23 + 3 unequal charges on the sphere S² with the Riesz repulsion 1/r²

26 classical particles lie on the unit sphere in ℝ³: 23 of kind A with charge q = 1 and 3 of kind B with charge q = 2. A pair at chord distance r has the energy qq′ times 1/r². Enclose the lowest total energy E₀.

Bounds are rounded outwards (lower ones down, upper ones up). Unless stated otherwise, gaps come from the printed bounds.

With t = x·y = 1 − r²/2, two unit charges have f(t) = 1/(2 − 2t). The zonal polynomials of S² are P₁ = t, P₂ = (3t² − 1)/2, P₃ = (5t³ − 3t)/2, P₄ = (35t⁴ − 30t² + 3)/8, … By the addition theorem, Σ_ij z_i z_j P_k(t_ij) ≥ 0 for any weights z.

First take z = q. Then any h = Σ c_k P_k ≤ f with c₁, c₂, … ≥ 0 gives E₀ ≥ [841c₀ − 35h(1)]/2, as Σq = 29 and Σq² = 35. That is the Delsarte–Yudin problem for M = 841/35 ≈ 24.029 equal particles. If their low multipoles vanished, a particle's partners would have Σ t^j = M⟨t^j⟩ − 1, with the uniform average ⟨t^j⟩, that is −1, 7.0095, −1, 3.8057, −1, 2.4327, … The best h of degree m touches f at the nodes t of their Gauss or Radau rule, with weights w, and proves 17.5 Σ w f. The table skips some m, and uses the unrounded t and w.
m | t (w) | f(t) | lower bound
1 | −0.043 (23.03) | 0.4792 | 193
2 | −1 (5.72), 0.273 (17.31) | 0.2500, 0.6876 | 233.2
3 | −0.600 (11.38), 0.500 (11.65) | 0.3125, 1.000 | 266.1
4 | −1 (2.5), −0.333 (11.59), 0.600 (8.94) | 0.2500, 0.3750, 1.250 | 282.5
5 | −0.792 (6.15), −0.075 (9.96), 0.668 (6.92) | 0.2789, 0.4649, 1.507 | 293.5
7 | −0.891 (3.31), −0.464 (6.63), 0.146 (7.56), 0.711 (5.52) | 0.2644, 0.3415, 0.5857, 1.728 | 299.43

A single h touches f at the same t for all pairs, whatever their charges. Instead give pairs of the kinds a and b their own h_ab = c_ab + Σ G_k[a, b] P_k ≤ f. If the matrices G_k are positive semidefinite, each multipole term T_k = ½ Σ_ij q_i q_j G_k[a_i, a_j] P_k(t_ij) is nonnegative, and E is a constant plus Σ_pairs qq′(f − h_ab) + Σ T_k. A certificate of degree 4, checked in interval arithmetic, is
h_AA = 0.8229 + 1.147 P₁ + 0.908 P₂ + 0.57 P₃ + 0.236 P₄
h_AB = 0.8049 + 1.054 P₁ + 0.783 P₂ + 0.442 P₃ + 0.158 P₄
h_BB = 0.7805 + 0.969 P₁ + 0.676 P₂ + 0.344 P₃ + 0.106 P₄
The G_k pass an exact positivity test, with determinants 0.00053, 0.00072, 0.00072, 5.2×10⁻⁵. The constant is qq′c_ab for each pair, less ½q² Σ_k G_k[a, a] for each particle:
E₀ ≥ 253 × 0.8229 + 138 × 0.8049 + 12 × 0.7805 − 11.5 × 2.861 − 6 × 2.095 = 283.1644.

Semidefinite programs give the best certificates. The middle columns are the dual optimum's nearest shell with at least 0.05 partners, as t (partners), and are uncertified.
degree | A around A | A around B | B around B | lower bound | seconds
1 | −0.029 (22) | −0.065 (23) | −0.102 (2) | 193 | 0.1
2 | 0.292 (16.25) | 0.243 (18.5) | 0.19 (0.84) | 233.4 | 0.2
4 | 0.626 (8.61) | 0.557 (8.5) | 0.478 (1.2) | 283.6 | 0.3
6 | 0.733 (5.37) | 0.64 (6.96) | 0.524 (0.32) | 300.36 | 0.4
9 | 0.75 (4.69) | 0.671 (6.35) | 0.031 (0.39) | 303.00 | 0.6
15 | 0.753 (4.57) | 0.669 (6.42) | −0.042 (0.36) | 303.149 | 1.1
24 | 0.753 (4.57) | 0.669 (6.41) | −0.042 (0.37) | 303.152 | 1.6

The best of 800 numerical descents (point group C1) has its nearest pairs in these ranges (up to four in a row).
pairs | t (partners) | energy of all such pairs
A around A | 0.78 to 0.67 (4.61), 0.6 (0.09), 0.52 to −0.97 (17.3) | 200.636
A around B | 0.7 to 0.61 (5.33), 0.44 (0.33), 0.36 (0.33), 0.23 to 0.01 (7) | 96.151
B around B | 0.56 (0.67), −0.38 (0.67), −0.61 (0.67) | 7.275
So 303.152 ≤ E₀ ≤ 304.062. Relative to the upper bound, the gap is 1.5% with a single h of degree 7, and with matrices 37% at degree 1, 23% at 2, 6.7% at 4, 1.2% at 6, 0.35% at 9, 0.30% at 15 and 0.30% at 24.

From unrounded values, the last gap comes from f − h on AA pairs (31%), T₈ (11%), f − h on AB pairs (10%), T₇ (9%) and other terms, each no larger (39% in all). In the degree-24 certificate, the top eigenvectors of G₁, G₂, …, times the charges, weight a B 1.74, 1.6, 1.43, 1.22, 0.98, 0.64, 0.23, −0.83 times as much as an A, against the charge ratio 2.